Effective mass along ∇x from the ground state's density, in a tetragonal lattice with space group P4₂22

In the infinite continuum, H = −∇² + (∇²√ρ)/√ρ has ground state √ρ, where

ρ = 1 − 0.15 C₁ + 0.4 C₂ − 0.4 C₃
C₁ = cos x + cos y
C₂ = cos x cos z − cos y cos z
C₃ = sin x sin y sin z

The coordinates are the phases of the reciprocal basis vectors, in which ∇² = ∂x² + ∂y² + 1.5∂z². For small k along ∇x the lowest band is φ|k|². Bound φ = m/m*, which is also a mean-field condensate's superfluid fraction at this density.

Bounds are rounded outwards (lower ones down, upper ones up). Percentages come from the printed numbers.

For periodic u, the state √ρ exp(iκ(x + u)) has energy κ²J, where J = ⟨ρ|∇(x + u)|²⟩ is a mean over the cell. The best u is exact to order κ², so φ = min J. Subdividing the cell proves 0.19 ≤ ρ ≤ 1.81, so φ ≥ 0.19. By Cauchy–Schwarz, any conserved current also gives a lower bound. A uniform one gives φ ≥ 1/⟨1/ρ⟩ ≥ 0.85, and straight streamlines (Leggett) the mean of each line's harmonic mean, φ ≥ 0.92. At fixed x, ρ averages to 1 − 0.15 cos x, so the best u(x) gives the harmonic mean of that, φ ≤ 0.989.

Any u has a residual r = ∇·ρ∇(x + u), and correcting it would lower J by exactly ⟨r (−∇·ρ∇)⁻¹ r⟩. Replacing ρ there by its extremes puts the minimum between J − R/0.19 and J − R/1.81, where R = ⟨r (−∇²)⁻¹ r⟩. These 17 waves are needed, with −∇²f = tf:

wave | t | mean square
f₁ = sin x | 1 | 1/2
f₂ = sin x cos z | 2.5 | 1/4
f₃ = cos x sin y sin z | 3.5 | 1/8
f₄ = sin x cos y | 2 | 1/4
f₅ = sin y sin z | 2.5 | 1/4
f₆ = sin x cos y cos z | 3.5 | 1/8
f₇ = sin 2x | 4 | 1/2
f₈ = sin 2x cos z | 5.5 | 1/4
f₉ = cos 2x sin y sin z | 6.5 | 1/8
f₁₀ = cos x sin 2y sin z | 6.5 | 1/8
f₁₁ = sin y sin 2z | 7 | 1/4
f₁₂ = sin 2x cos 2y | 8 | 1/4
f₁₃ = sin x cos y cos 2z | 8 | 1/8
f₁₄ = sin 2x cos 2z | 10 | 1/4
f₁₅ = cos 2x sin y sin 2z | 11 | 1/8
f₁₆ = cos x sin 2y sin 2z | 11 | 1/8
f₁₇ = sin 2x cos 2y cos 2z | 14 | 1/8

∇x·∇C₁ = −f₁, ∇x·∇C₂ = −f₂ and ∇x·∇C₃ = f₃. So u = 0 has r = 0.15 f₁ − 0.4 f₂ − 0.4 f₃ and R = 0.15²×(1/2)/1 + 0.4²×(1/4)/2.5 + 0.4²×(1/8)/3.5 ≈ 0.03296, giving 0.826 ≤ φ ≤ 0.982, which gains nothing from below. Next vary u in f₁, f₂ and f₃.

−∇·(C₁∇f₁) = f₄ + f₇
−∇·(C₂∇f₁) = −f₆ + f₈
−∇·(C₃∇f₁) = −f₉
−∇·(C₁∇f₂) = (5/2) f₆ + (7/4) f₈
−∇·(C₂∇f₂) = −(1/2) f₄ + (1/2) f₇ − 2 f₁₃ + (5/4) f₁₄
−∇·(C₃∇f₂) = (3/4) f₁₁ − (5/4) f₁₅
−∇·(C₁∇f₃) = (5/4) f₅ + (9/4) f₉ + (9/4) f₁₀
−∇·(C₂∇f₃) = f₁₁ + (3/2) f₁₅ − (3/2) f₁₆
−∇·(C₃∇f₃) = (1/4) f₇ − (1/2) f₁₂ − (5/8) f₁₄ + (7/8) f₁₇

With coefficients c₁, c₂ and c₃, J = 1 − 0.15 c₁ + 0.2 c₂ + 0.1 c₃ + 0.5 c₁² + 0.625 c₂² + 0.4375 c₃². Near its minimum, u = 0.15 f₁ − 0.16 f₂ − 0.11 f₃ has J ≈ 0.96704 and
r = −0.015 f₃ − 0.0095 f₄ − 0.020625 f₅ + 0.0435 f₇ − 0.102 f₈ − 0.097125 f₉ − 0.037125 f₁₀ − 0.004 f₁₁ + 0.022 f₁₂ − 0.128 f₁₃ + 0.1075 f₁₄ + 0.146 f₁₅ − 0.066 f₁₆ − 0.0385 f₁₇.
Then R ≈ 0.00184 (its largest parts being 26% from f₈, 16% from f₁₄ and 14% from f₁₃), so 0.9573 ≤ φ ≤ 0.9661. The best u has the symmetry of ∇x·∇ρ, and all such waves up to a cutoff give:

symmetrized waves in u | J ≤ | φ ≥ | φ ≤ | width/(1 − φ) | time
6 with t ≤ 3.5 | 0.9670 | 0.9574 | 0.9660 | 24% | 0.6 ms
15 with t ≤ 6.5 | 0.9661 | 0.9608 | 0.9655 | 13% | 0.6 ms
33 with t ≤ 11 | 0.96501 | 0.96425 | 0.96493 | 1.9% | 0.6 ms
75 with t ≤ 19 | 0.96489 | 0.96464 | 0.96487 | 0.65% | 0.9 ms
167 with t ≤ 33.5 | 0.964834 | 0.964805 | 0.964831 | 0.074% | 2 ms
368 with t ≤ 57.5 | 0.9648266 | 0.9648249 | 0.9648264 | 0.0043% | 7 ms
487 with t ≤ 69 | 0.96482629 | 0.96482571 | 0.96482623 | 0.0015% | 11 ms

So 1.03645606 ≤ m*/m ≤ 1.03645663. Second order in ρ − 1 gives 1 − 0.03296, which is provably too high, by about 6.3% of 1 − φ. Along ∇z, φ lies in [0.9380, 0.9381], so that direction is heavier.

Changing the modulation gives:

ρ | second order | certified φ
1 − 0.075 C₁ + 0.2 C₂ − 0.2 C₃ | 0.9918 | [0.9916, 0.9917]
1 + 0.4 C₂ − 0.4 C₃ | 0.9783 | [0.9770, 0.9771]
1 − 0.15 C₁ − 0.4 C₃ | 0.9830 | [0.9826, 0.9827]
1 − 0.15 C₁ + 0.4 C₂ | 0.9728 | [0.9712, 0.9713]